Weighted clusters for a compass–Γ-type model on a four-coordinated tetragonal net, K = (1, 1), Γ = 0.5

Spins 1/2 with Pauli matrices σ = (X, Y, Z) sit on an infinite four-coordinated tetragonal net. Its 3D cell has eight sites (A1 to A8), and A5(0,0,−1) is A5 shifted by (0,0,−1) cells. Each cell's 16 bonds form two symmetry classes:
class 1, K₁ = 1: x-bonds A1–A3, A1–A4, A3–A5, A4–A5(0,0,−1); y-bonds A2–A6(0,−1,−1), A2–A7, A6–A8, A7–A8(0,−1,0) (making chains)
class 2, K₂ = 1: z-bonds A1–A2, A1–A2(0,0,1), A3–A6, A3–A6(0,0,1), A4–A7(1,0,0), A4–A7(1,0,−1), A5–A8(1,0,0), A5–A8(1,0,1) (making chains)
H = Σ K σᵞᵢσᵞⱼ + Γ Σ (σᵅᵢσᵝⱼ + σᵝᵢσᵅⱼ) counts each bond once, with Γ = 0.5. Here γ is the bond's own axis, and α and β are the other two. Bound the ground-state energy per site, e.

Bounds are rounded outwards (lower ones down, upper ones up). Unless stated otherwise, gaps and percentages come from the printed numbers.

Let k₁, k₂ be the means of ⟨σᵞσᵞ⟩ over each class and g₁, g₂ those of ⟨σᵅσᵝ + σᵝσᵅ⟩ over each class. Then e = k₁ + k₂ + 0.5 g₁ + 0.5 g₂. A symmetry that permutes the bonds' axes permutes X, Y and Z with them, by a rotation that includes time reversal if the permutation is odd. One bond is diagonal in Bell states, with levels −1, −1, 0, 2. Term by term, e ≥ −2 × 1 = −2.0000.

Any state bounds e from above. These repeat a unit along the given cell vectors, perhaps with commuting or disjoint gates on top, so that interval arithmetic can evaluate them on the infinite lattice.
optimized unit | repeated by | e ≤
eight unentangled spins | (1,0,0) (0,1,0) (0,0,1) | −1.5 + 10⁻⁶
eight spins with 16 commuting gates exp(−iθSᶻSᶻ), one a bond, in local axes | (1,0,0) (0,1,0) (0,0,1) | −1.5248
one 16-site and one 8-site cluster | (1,0,1) (1,0,−2) (0,1,2) | −1.5164
two 12-site clusters joined by six 4-site gates | (1,0,0) (0,1,0) (0,0,3) | −1.5260

For Anderson's cluster bound, spread one cell's total couplings, 8 for k₁, 8 for k₂, 4 for g₁ and 4 for g₂, over the matching terms in a cluster, to make an operator W. Averaged over its symmetry copies, ⟨W⟩ = 8e in the ground state, so e ≥ λ/8 for its lowest eigenvalue λ. The weights can be tuned, and other terms added with weights that cancel over equivalent places, since neither changes that average. These are four of 28 clusters tried with tuned weights, each the best trade-off of bound and simplicity in its size range, except III, picked as a weaker contrast:
I, a class-1 bond with four of its six neighbours: A1, A3, A6, A2(0,0,1), A2, A6(0,0,1)
II, a class-1 bond with its six neighbours: A1, A3, A6, A2(0,0,1), A4, A5, A2, A6(0,0,1)
III, an octagon: A1, A2, A7, A4(−1,0,1), A5(−1,0,0), A8, A6, A3
IV, a class-1 bond with its six neighbours and two further sites: A1, A3, A6, A2(0,0,1), A4, A5, A2, A6(0,0,1), A1(0,0,1), A3(0,0,−1)

The table has certified lower bounds on e, with the number of free weights in brackets. The gap is from a row's best bound to the best trial state's energy, relative to that energy's magnitude, 1.5260.
cluster | sites | bonds by class | equal weights | tuned weights | added pair terms | gap | seconds
I | 6 | 1+4 | −1.5619 | −1.5619 (2) | −1.5619 (19) | 2.4% | 0.1
II | 8 | 3+4 | −1.5812 | −1.5568 (4) | −1.5489 (50) | 1.5% | 4
III | 8 | 4+4 | −1.5764 | none free | −1.5764 (15) | 3.3% | 0.1
IV | 10 | 3+6 | −1.6276 | −1.5516 (6) | not run | 1.7% | 2
On II, tuned weights close 44% of the gap from −1.5812 and added pair terms 14%. The 6 sites of I beat the 8 of III by 0.0145.

Number the sites of II from 1 to 8. Each row's terms share its weight evenly.
for | terms | equal weight | mean in a ground state of that W | tuned weight
k₁ | 1–2 | 8/3 | −0.776 | 7
k₁ | 1–5, 2–6 | 16/3 | −0.836 | 1
k₂ | 1–4, 2–3 | 4 | −0.419 | 4
k₂ | 1–7, 2–8 | 4 | −0.419 | 4
g₁ | 1–2 | 4/3 | −0.077 | 3.6
g₁ | 1–5, 2–6 | 8/3 | −0.150 | 0.4
g₂ | 1–4, 2–3 | 2 | −0.567 | 2
g₂ | 1–7, 2–8 | 2 | −0.567 | 2
Equal weights let k₁ be −0.836 on 1–5 but −0.776 on the equivalent 1–2. Tuning gives these two terms the weights 0.50 and 7.0, and both means become −0.876 in a mixture of the tuned W's lowest states. With these rounded weights, interval Cholesky factorization proves W ≥ −12.4545, so e ≥ −1.5569. The table's −1.5568 comes from a separate certificate, with the weights tuned to seven decimals.

That optimum still tells apart operators that the lattice makes equivalent. Added terms equalize the sets (a), (b) and (c) in turn, each the best of up to four tried, using four of the 46 further free weights.
set | added terms | mean just before its turn | weight
(a) | X₁Y₃, X₂Y₄ | 0.827 | −1.2
(a) | X₅Y₇, X₆Y₈ | 0.862 | 1.2
(b) | Y₁Z₂, Z₁Y₂ | −0.038 | −0.4
(b) | Y₁Z₅, Y₂Z₆ | 0.011 | 0.4
(b) | Z₁Y₅, Z₂Y₆ | −0.088 | 0
(c) | X₁Y₈, X₂Y₇ | 0.841 | −1.2
(c) | Y₄X₅, Y₃X₆ | 0.869 | 1.2
The eight earlier weights are now 5.1, 2.9, 4, 4, 2.9, 1.1, 2, 2. With this rounding, W ≥ −12.3986, so e ≥ −1.5499, a gain of 0.007. With unrounded weights, the three steps bring 59%, 11% and 30% of the gain. The table's −1.5489 comes from a separate certificate, with all 50 free weights tuned to seven decimals.

The best lower bound is the table's entry for II with added pair terms, whose certificate isn't printed. So −1.5489 ≤ e ≤ −1.5260, which is 0.0260 to 0.0489 below the unentangled state's −1.5. Diagonalizing 16 sites with periods (1,0,0) (0,1,0) (0,0,2) gives an uncertified −1.5296.
uncertified mean | optimum of cluster II | best trial state | difference × coefficient in e
k₁ | −0.8934 | −0.9775 | −0.0841
k₂ | −0.2640 | −0.1049 | 0.1591
g₁ | −0.0675 | −0.0015 | 0.0330
g₂ | −0.7156 | −0.8857 | −0.0851
The last column adds up to 0.0229, which is cluster II's gap.

Retuning cluster II, without added terms, at other values of Γ gives these bounds, beside its uncertified means:
Γ | e ≥ | k₁ | k₂ | g₁ | g₂
−0.1 | −1.3442 | −0.68 | −0.64 | 0.05 | 0.16
0.1 | −1.3442 | −0.68 | −0.64 | −0.05 | −0.16
0.3 | −1.4240 | −0.77 | −0.48 | −0.10 | −0.46
0.7 | −1.7196 | −0.95 | −0.16 | −0.04 | −0.83
0.9 | −1.9024 | −0.99 | −0.05 | −0.01 | −0.95
1.3 | −2.4941 | 0.19 | −0.47 | −1.18 | −0.52
Used as a trial state at another Γ, the original ground state has energy e + (g₁ + g₂)(Γ − 0.5), which can't be below that row's bound. Since e ≤ −1.5260, Γ = 0.9 gives g₁ + g₂ ≥ (−1.9024 + 1.5260)/0.4 ≥ −0.941 and Γ = 0.3 gives g₁ + g₂ ≤ (−1.4240 + 1.5260)/(−0.2) ≤ −0.510.